Rydberg blockade on a 19-site patch of the honeycomb lattice, at detuning Δ = 1

19 atoms sit on a triangular grid of spacing 1 (dots are empty):
 .   .   .   1   .
   .   2   3   .   4
 5   6   .   7   8
   .   9  10   .  11
12  13   .  14  15
   .  16  17   .  18
 .   .   .  19   .
A radius of 2.3 blockades 72 pairs. No such pair may be doubly excited. In units of half the Rabi frequency, H = −Σ σˣᵢ − Δk on the allowed configurations, where k counts excited atoms and Δ = 1. Bound the lowest energy E₀.

Bounds, including those on Hψ/ψ, ⟨k⟩ and the cliques' levels, are rounded outwards (lower ones down, upper ones up). Widths come from the printed bounds.

Keeping the blockade only inside the cliques {1,2,3,7}, {4,8,11}, {5,6,9,12,13}, {10,16}, {14,15,17,18,19} enlarges the space, which can only lower the energy. Each clique is then a superatom whose drive grows as √size, with lowest level −(1 + √(1 + 4×5))/2 > −2.792, −(1 + √(1 + 4×4))/2 > −2.562, −(1 + √(1 + 4×3))/2 > −2.303 and −(1 + √(1 + 4×2))/2 = −2, so E₀ ≥ −2×2.792 − 2.562 − 2.303 − 2 = −12.449.

Off-diagonal elements are ≤ 0, so E₀ ≥ min Hψ/ψ for any ψ > 0 (Barta). The N(k) configurations with k excitations leave at most F(k) atoms free to be excited. Take ψ = 0.58ᵏ. Then Hψ/ψ (last column) is lowest for an excited set that leaves the most free:
k | N | such a set | its free atoms | F | −k/0.58 − k − 0.58F ≥
0 | 1 | {} | {1…19} | 19 | −11.02
1 | 19 | {1} | {5,6,9…19} | 13 | −10.27
2 | 99 | {1,5} | {10,11,14…19} | 8 | −10.09
3 | 161 | {1,11,19} | {5,6,9,12,13} | 5 | −11.08
4 | 56 | {1,5,10,18} | {} | 0 | −10.9
So this ψ gives E₀ ≥ −11.08. From above, ψ = 0.6ᵏ weights the rows by N×0.36ᵏ ≈ 1, 6.84, 12.8, 7.51, 0.941. The unrounded weights give ⟨k⟩ ≥ 2.018, so E₀ ≤ −(1 + 2/0.6)⟨k⟩ ≤ −8.74.

Now let ψ be any function of k. Barta gives E₀ ≥ −10.6 if every ratio r(k) = ψ(k+1)/ψ(k) has F(k)r(k) ≤ 10.6 − k − k/r(k−1). Rounding each down:
  r(0) = 10.6/19 → 0.557
  r(1) = (10.6 − 1 − 1/0.557)/13 → 0.6
  r(2) = (10.6 − 2 − 2/0.6)/8 → 0.658
  r(3) = (10.6 − 3 − 3/0.658)/5 → 0.608
and finally 10.6 − 4 − 4/0.608 ≈ 0.021 ≥ 0. This is a tridiagonal eigenproblem with squared off-diagonals (k+1)F(k) = 19, 26, 24, 20. Rayleigh's upper bound replaces F(k) by its mean (k+1)N(k+1)/N(k), giving 19, 2²×99/19 ≈ 20.8, 3²×161/99 ≈ 14.6, 4²×56/161 ≈ 5.57.

Or each excited atom brings its own factor:
atoms | neighbours | factor | true occupation ≈
1, 4, 5, 12, 18, 19 | 1: {2,3,4,7,8} | 0.65 | 0.19
2, 11, 16 | 2: {1,3,5,6,7,9,10} | 0.68 | 0.16
3, 6, 8, 13, 15, 17 | 3: {1,2,4,6…10} | 0.52 | 0.07
7, 9, 14 | 7: {1,2,3,4,6,8,9,10,11,14,15} | 0.44 | 0.02
10 | 10: {2,3,6,7,8,9,11,13…17} | 0.45 | 0.05
Of the 336 configurations, none is worse than the first of these three:
  {2,4,13,15} excited, none free: −4 − 1/0.68 − 1/0.65 − 2/0.52 ≥ −10.856
  {1,5,10,18} excited, none free: −4 − 3/0.65 − 1/0.45 ≥ −10.838
  none excited, all free: −6×0.65 − 3×0.68 − 6×0.52 − 3×0.44 − 0.45 ≥ −10.830
So E₀ ≥ −10.856, against −11.08 with one factor.

Barta's and Rayleigh's bounds, each optimized separately, with parameters counted after symmetry and widths relative to the 5.1003 that driving provably gains below −4:
  ψ(k), from the two tridiagonal eigenvalues (4 parameters): [−10.5944, −8.8184], 35%
  a factor per excited atom (5 parameters): [−10.8364, −9.0004], 36%
  × a function of k (8 parameters): [−9.9682, −9.0334], 18%
  × a factor per free atom (13 parameters): [−9.3254, −9.0954], 4.5%
  × pair factors at distance 2 in the blockade graph (25 parameters): [−9.2281, −9.0973], 2.6%
  eigenvector (all 336 configurations): [−9.1004, −9.1003]

Eigenvectors also give E₀ ≥ −8.5767 at Δ = 0.75 and −9.665 at 1.25. By concavity in Δ, the ground state's ⟨k⟩ lies between 4(9.1003 − 8.5767) = 2.0944 and 4(9.665 − 9.1003) = 2.2588.